The C2–C3 π bond order in terephthalonitrile from density matrices under an energy cap

Terephthalonitrile, C₈H₄N₂, has the SMILES N#Cc1ccc(C#N)cc1, whose order numbers its heavy atoms. It is held planar, with these (y, z) in Å and their images under y → −y and z → −z: N1 (0, 3.99), C2 (0, 2.83), C3 (0, 1.40), C4 (−1.22, 0.69). Hydrogens lie on the outer bisectors, with C–H = 1.09 Å. Ĥ is the Coulomb Hamiltonian of 8 of its 10 valence π electrons (58 electrons in all are frozen) in 8 orbitals: π₂² π₃² π₄² π₅² of Hartree–Fock (RHF) in 6-31G, and the lowest 4 of the 5 virtual π combinations closest to the STO-3G space. Its rounded integrals define a finite-basis problem, not the continuum one. Energies are in mEh, with totals counted from E(RHF) = −413.994 Eh. The Fock levels are π₂ −537 (22% each on C2 and C7), π₃ −482 (22% each on N1 and N8), π₄ −393, π₅ −371 (24% each on C3 and C6), π₆ 98 (21% each on C3 and C6), π₇ 185, π₈ 263 (18% each on C2 and C7) and π₉ 364 (22% each on C2 and C7). Percentages are uncertified weights of orbitals on atoms and, below, of vectors in excitations i → a of the RHF determinant (only the largest are listed).

ψ is the lowest of 480 ¹Ag states (in D₂h), and A is the C2–C3 π bond order, ½(u†v + v†u) summed over spin, for their atomic p_x orbitals u and v, averaged over its D₂h images. Operators are projected on these states. Atomic orbitals are the valence STO-3G functions, projected on all valence π orbitals, inactive ones included, and Löwdin-orthogonalized. Enclose ⟨A⟩ in ψ by semidefinite programs over the 334 elements of the one- and two-electron density matrices, given the electron number N, the spin S and an upper bound U on the energy. Bounds are rounded outwards. Widths are taken from the printed bounds; other table entries, intermediate steps and diagnostics use unrounded values.

The one-electron matrix of A has the rounded eigenvalues −0.245, −0.131, 0 (×4), 0.131, 0.246, and the frozen electrons add 0.229. Filling the unrounded ones from either end with 4 pairs gives A₋ = −0.53 ≤ A ≤ A₊ = 0.99. Shell by shell, RHF gives 0.2288 (frozen electrons) + 2×0.1410 (π₂) − 2×0.0511 (π₃) − 2×0.0623 (π₅) ≈ 0.284. Every state has ⟨O†O⟩ ≥ 0 for O ~ aa (D), a†a† (Q) and a†a (G), and ⟨O†O + OO†⟩ ≥ 0 for aaa (T1) and a†aa (T2). For O ~ a†a that keep its spin and spatial symmetry, the eigenstate ψ also obeys 6 Brillouin equations ⟨[Ĥ, O]⟩ = 0 (B) and, being the lowest, stability, ⟨[O†, [Ĥ, O]]⟩ ≥ 0 (St). So ⟨A⟩ lies between the extremes of A over all density matrices that pass these tests and have ⟨Ĥ⟩ ≤ U; no gap is needed. With U = −80.56, from full CI, verified dual solutions give these intervals, whose widths are in units of 0.0104, the distance from RHF's 0.2842 to the uncertified true 0.2946:
conditions | largest block | seconds | energy ≥ | ⟨A⟩ | width
D and occupations ≤ 2 | 14 | 0.14 | −1637 | [−0.53, 0.99] | 150
DQ | 14 | 0.22 | −424 | [−0.03, 0.76] | 76
DQG | 20 | 0.38 | −94 | [0.21, 0.40] | 18
DQG + B | 20 | 0.40 | −94 | [0.260, 0.347] | 8.4
DQG + T1 + T2 | 144 | 8.1 | −81.05 | [0.277, 0.312] | 3.4
DQG + T1 + T2 + B | 144 | 7.3 | −81.05 | [0.287, 0.303] | 1.5

B removes 54% of the DQG width. It cannot raise the energy bound, since the relaxed set is closed under orbital rotations. T1 and T2 take the distance from that bound to U from 13.44 to 0.49, for which a square-root law predicts a width of 0.19×√(0.49/13.44) ≈ 0.036; it is 0.035. Keeping occupations between 0 and 2, DQG + B gives [0.25, 0.36] without D, [0.257, 0.353] without Q and [0.01, 0.70] without G.

On states of this N and S, with the squares O†O sorted by O's spin, the DQG certificates read, with rounded multipliers, A − 0.21 ⪰ 0.00338(U − Ĥ) + squares, whose mean in ψ includes 41% from singlet G, 28% from triplet G and 12% from singlet D; and 0.40 − A ⪰ 0.00352(U − Ĥ) + squares, whose mean in ψ includes 36% from singlet G, 23% from triplet G and 16% from singlet D. DQG's extreme one-electron density matrices (uncertified) differ most in:
element | of A | at the minimum | in ψ | at the maximum
π₅–π₈ | 0.099 | −0.132 | −0.007 | 0.152
π₃–π₆ | 0.079 | −0.094 | 0.016 | 0.175
π₃–π₉ | 0.096 | −0.089 | 0.003 | 0.086
π₂–π₈ | 0.084 | −0.084 | 0.008 | 0.084
The minimum has |⟨[Ĥ, O]⟩| = 120 for the rotation of π₃ into π₉, and a violated doublet T2 condition, led by a†(π₇) a(π₇) a(π₄). The maximum has |⟨[Ĥ, O]⟩| = 110 for the rotation of π₅ into π₈, and a violated doublet T2 condition, led by a†(π₈) a(π₈) a(π₄).

Looser caps give these intervals, beside the extremes over genuine states under the same cap:
cap U | all ¹Ag states (uncertified) | DQG | DQG + B | DQG + B + St
none | – | [−0.53, 0.99] | [−0.49, 0.96] | [−0.25, 0.84]
0 (RHF) | [0.08, 0.52] | [0.06, 0.56] | [0.19, 0.46] | [0.19, 0.46]
−74.9 (CISD) | [0.24, 0.35] | [0.19, 0.41] | [0.25, 0.36] | [0.25, 0.36]
−80.56 (full CI) | [0.2925, 0.2967] | [0.21, 0.40] | [0.260, 0.347] | [0.260, 0.347]

Under the RHF cap, DQG + B gives a narrower interval than perfect knowledge of which density matrices belong to states would. With no cap, B and St leave 72% of DQG's interval, and B alone 95%. The RHF value, 0.2842, is first excluded by DQG + T1 + T2 + B, and that proves that correlation in this space raises ⟨A⟩ by 0.002 to 0.019.